A dodecomino in the magnetic field B = 1.5

· ■ ■ ■ ·
· ■ ■ ■ ·
· ■ ■ ■ ■
■ ■ · · ·

These unit squares have the origin at the picture's lower left corner. Bound the lowest eigenvalue λ₁ of the continuum (−i∇ − A)², with curl A = B and hard walls.

Bounds, including that on |A|, are rounded outwards (lower ones down, upper ones up). Percentages come from the printed bounds.

The flux is 1.5×12/2π = 2.86 quanta. Take A = B(−0.6y + 1.2, 0.4x − 0.8).

hull corner | A/B | squared
(4, 4) | (−1.2, 0.8) | 2.08
(1, 4) | (−1.2, −0.4) | 1.6
(0, 1) | (0.6, −0.8) | 1
(0, 0) | (1.2, −0.8) | 2.08
(2, 0) | (1.2, 0) | 1.44
(5, 1) | (0.6, 1.2) | 1.8
(5, 2) | (0, 1.2) | 1.44

So |A| ≤ 1.45B, and by the triangle inequality no √λₙ moves faster than 1.45 per unit of B. If the bound so carried for level n exceeds Ritz value n − 1, Lehmann–Goerisch restores tight lower bounds below n. Each step thus spends at least one level. At B = 0, where Lehmann–Goerisch starts the chain from Liu's bound on a higher level, 2.1487 ≤ λ₁ ≤ 2.1489. Each row carries one bound to the next field, checks it against the Ritz value below it, and encloses λ₁ there.

at the old B | new B | carried bound | Ritz | λ₁
λ₂₁ ≥ 29.48 | 0.07 | (√29.48 − 0.1015)² ≥ 28.38 | λ₂₀ ≤ 28.04 | 2.149 to 2.150
λ₁₉ ≥ 27.60 | 0.16 | (√27.60 − 0.1305)² ≥ 26.24 | λ₁₈ ≤ 26.05 | 2.152 to 2.153
λ₁₈ ≥ 25.89 | 0.18 | (√25.89 − 0.029)² ≥ 25.59 | λ₁₇ ≤ 25.37 | 2.153 to 2.154
λ₁₇ ≥ 25.25 | 0.39 | (√25.25 − 0.3045)² ≥ 22.28 | λ₁₆ ≤ 22.03 | 2.170 to 2.172
λ₁₆ ≥ 21.93 | 0.43 | (√21.93 − 0.058)² ≥ 21.39 | λ₁₅ ≤ 21.23 | 2.175 to 2.176
λ₁₅ ≥ 21.15 | 0.58 | (√21.15 − 0.2175)² ≥ 19.19 | λ₁₄ ≤ 19.09 | 2.197 to 2.198
λ₁₂ ≥ 18.76 | 0.72 | (√18.76 − 0.203)² ≥ 17.04 | λ₁₁ ≤ 16.95 | 2.224 to 2.225
λ₁₁ ≥ 16.88 | 0.83 | (√16.88 − 0.1595)² ≥ 15.59 | λ₁₀ ≤ 15.50 | 2.248 to 2.249
λ₁₀ ≥ 15.44 | 0.99 | (√15.44 − 0.232)² ≥ 13.67 | λ₉ ≤ 13.52 | 2.290 to 2.291
λ₉ ≥ 13.47 | 1.08 | (√13.47 − 0.1305)² ≥ 12.52 | λ₈ ≤ 12.41 | 2.317 to 2.318
λ₈ ≥ 12.38 | 1.14 | (√12.38 − 0.087)² ≥ 11.77 | λ₇ ≤ 11.66 | 2.336 to 2.337
λ₇ ≥ 11.61 | 1.23 | (√11.61 − 0.1305)² ≥ 10.73 | λ₆ ≤ 10.64 | 2.366 to 2.367
λ₆ ≥ 10.55 | 1.34 | (√10.55 − 0.1595)² ≥ 9.539 | λ₅ ≤ 9.327 | 2.406 to 2.407
λ₅ ≥ 9.263 | 1.5 | (√9.263 − 0.232)² ≥ 7.904 | λ₄ ≤ 7.245 | 2.47076 to 2.47083

After 14 steps with 1426 quintic functions (3.9 s), 2.47076 ≤ λ₁ ≤ 2.47083, a width of 0.022% of the magnetic shift, which is about 2.47083 − 2.1487 = 0.32213. Also 4.375 ≤ λ₂ ≤ 4.377 and 6.764 ≤ λ₃ ≤ 6.769. The Landau bound λ₁ ≥ B reaches 61% of λ₁, and the diamagnetic bound, which is the field-free 2.1487, reaches 87%. Uncertified, the field-free state has the position covariance C ≈ [0.306, 0.001; 0.001, 0.306], so its shift B² det C/tr C ≈ 0.344 in the best linear gauge is 1.07 times the true one.